Frustrating spins 1/2 and 1 on a supertetrahedron

Sites 1, 2, 3, 4 have spin s = 1/2; sites 5…10 have spin s = 1. H = Σ J Sᵢ·Sⱼ over 24 bonds:
J = 1 on 1–5, 1–6, 1–7, 2–5, 2–8, 2–9, 3–6, 3–8, 3–10, 4–7, 4–9, 4–10
J = x on 5–6, 5–7, 5–8, 5–9, 6–7, 6–8, 6–10, 7–9, 7–10, 8–9, 8–10, 9–10
As x rises from 0, bound the first point x* at which the ground state's total spin changes.

Bounds are rounded outwards (lower ones down, upper ones up), and the intercepts and slopes of the states' lines are rounded up. Percentages come from the printed bounds.

Write H = A + xB. For x ≤ 0, Lieb–Mattis applies to the sublattices {1,2,3,4} and {5…10}, of spins 4×1/2 = 2 and 6×1 = 6, so S = 4. Let E be the lowest energy with S = 4, and F that of the other 8 sectors. Certified diagonalization (0.2 s) gives, at x = 0:
S | multiplets | energy ≥ | slope ⟨B⟩ ≤
0 | 178 | −5.603 | −0.802
1 | 450 | −5.868 | 0.504
2 | 530 | −6.443 | 3.783
3 | 435 | −7.099 | 7.036
4 | 267 | −7.840 | 11.231
5 | 123 | −5.031 | 11.433
6 | 41 | −1.702 | 11.789
7 | 9 | 1.999 | 12.001
The one sector left out has energy ≥ 5.999.

Split B into solvable pieces, with S(…) summing spins:
  0.5 S(5,6,8)² ≥ 0; likewise S(5,7,9)², S(6,7,10)² and S(8,9,10)²
Subtract the squares' s(s+1) terms, 6×2 = 12. So B ≥ −12. By Weyl, F ≥ −7.099 − 12x while E's state at x = 0 gives E ≤ −7.839 + 11.231x, so x* ≥ 0.74/23.231 ≥ 0.0318.

E and F are concave, so they lie above their chords and below their states' lines ⟨A⟩ + x⟨B⟩. The spin holds while one of E's lines is under F's chords, and has changed once one of F's lines is under E's chords. A coarse scan first finds the spin changed at x = 0.5, so start there.
x = 0.5: E ≥ −2.584 with line −6.915 + 8.665x, and F ≥ −7.396 (S = 0) with line −4.453 − 5.882x.
  −7.839 + 11.231x minus F's chord is −0.74 at 0 and 5.1725 at 0.5, so x* ≥ 0.5×0.74/5.9125 ≥ 0.062.
  −4.453 − 5.882x minus E's chord is 3.387 at 0 and −4.81 at 0.5, so x* ≤ 0.5×3.387/8.197 ≤ 0.21.
x = 0.1: E ≥ −6.725 with line −7.831 + 11.069x, and F ≥ −6.405 (S = 3) with line −7.087 + 6.828x.
  [0, 0.1] is safe: at worst, at 0.1, −6.724 < −6.405.
  −7.831 + 11.069x minus F's chord is −0.3191 at 0.1 and 5.0995 at 0.5, so x* ≥ 0.1 + 0.4×0.3191/5.4186 ≥ 0.123.
  −7.087 + 6.828x minus E's chord is 0.3208 at 0.1 and −1.089 at 0.5, so x* ≤ 0.1 + 0.4×0.3208/1.4098 ≤ 0.192.
x = 0.22: E ≥ −5.412 with line −7.785 + 10.793x, and F ≥ −5.847 (S = 2) with line −5.948 + 0.46x.
  −7.831 + 11.069x minus F's chord is −0.3191 at 0.1 and 0.45118 at 0.22, so x* ≥ 0.1 + 0.12×0.3191/0.77028 ≥ 0.149.
  −7.087 + 6.828x minus E's chord is 0.3208 at 0.1 and −0.17284 at 0.22, so x* ≤ 0.1 + 0.12×0.3208/0.49364 ≤ 0.178.
x = 0.16: E ≥ −6.0638 with line −7.8149 + 10.9449x, and F ≥ −6 (S = 3) with line −7.066 + 6.6631x.
  [0.1, 0.16] is safe: at worst, at 0.16, −6.063 < −6.000.
  −7.8149 + 10.9449x minus F's chord is −0.063716 at 0.16 and 0.439978 at 0.22, so x* ≥ 0.16 + 0.06×0.063716/0.503694 ≥ 0.1675.
  −7.066 + 6.6631x minus E's chord is 0.063896 at 0.16 and −0.188118 at 0.22, so x* ≤ 0.16 + 0.06×0.063896/0.252014 ≤ 0.1753.
x = 0.18: E ≥ −5.8454 with line −7.8068 + 10.8977x, and F ≥ −5.8725 (S = 2) with line −6.0251 + 0.8484x.
  −7.8068 + 10.8977x minus F's chord is −0.063168 at 0.16 and 0.027286 at 0.18, so x* ≥ 0.16 + 0.02×0.063168/0.090454 ≥ 0.1739.
  −7.066 + 6.6631x minus E's chord is 0.063896 at 0.16 and −0.021242 at 0.18, so x* ≤ 0.16 + 0.02×0.063896/0.085138 ≤ 0.1751.
x = 0.1745: E ≥ −5.9053 with line −7.8092 + 10.911x, and F ≥ −5.9037 (S = 3) with line −7.0583 + 6.6172x.
  [0.16, 0.1745] is safe: at worst, at 0.1745, −5.905 < −5.904.
  −7.8092 + 10.911x minus F's chord is −0.0015305 at 0.1745 and 0.02728 at 0.18, so x* ≥ 0.1745 + 0.0055×0.0015305/0.0288105 ≥ 0.1747.
  −7.0583 + 6.6172x minus E's chord is 0.0017014 at 0.1745 and −0.021804 at 0.18, so x* ≤ 0.1745 + 0.0055×0.0017014/0.0235054 ≤ 0.1749.

So 0.1747 ≤ x* ≤ 0.1749. The width is 0.11% of the lower end, and Weyl's bound reached 18% of that end. To first order in x, S = 3 would cross at (−7.099 + 7.84)/(11.231 − 7.036) ≈ 0.177. Classical spins start to cant near 0.167. Further diagonalization finds a ground state with S = 3 at x = 0.176; S = 0 at x = 0.5, 1, 1.5, 2, 3, 5 and 10.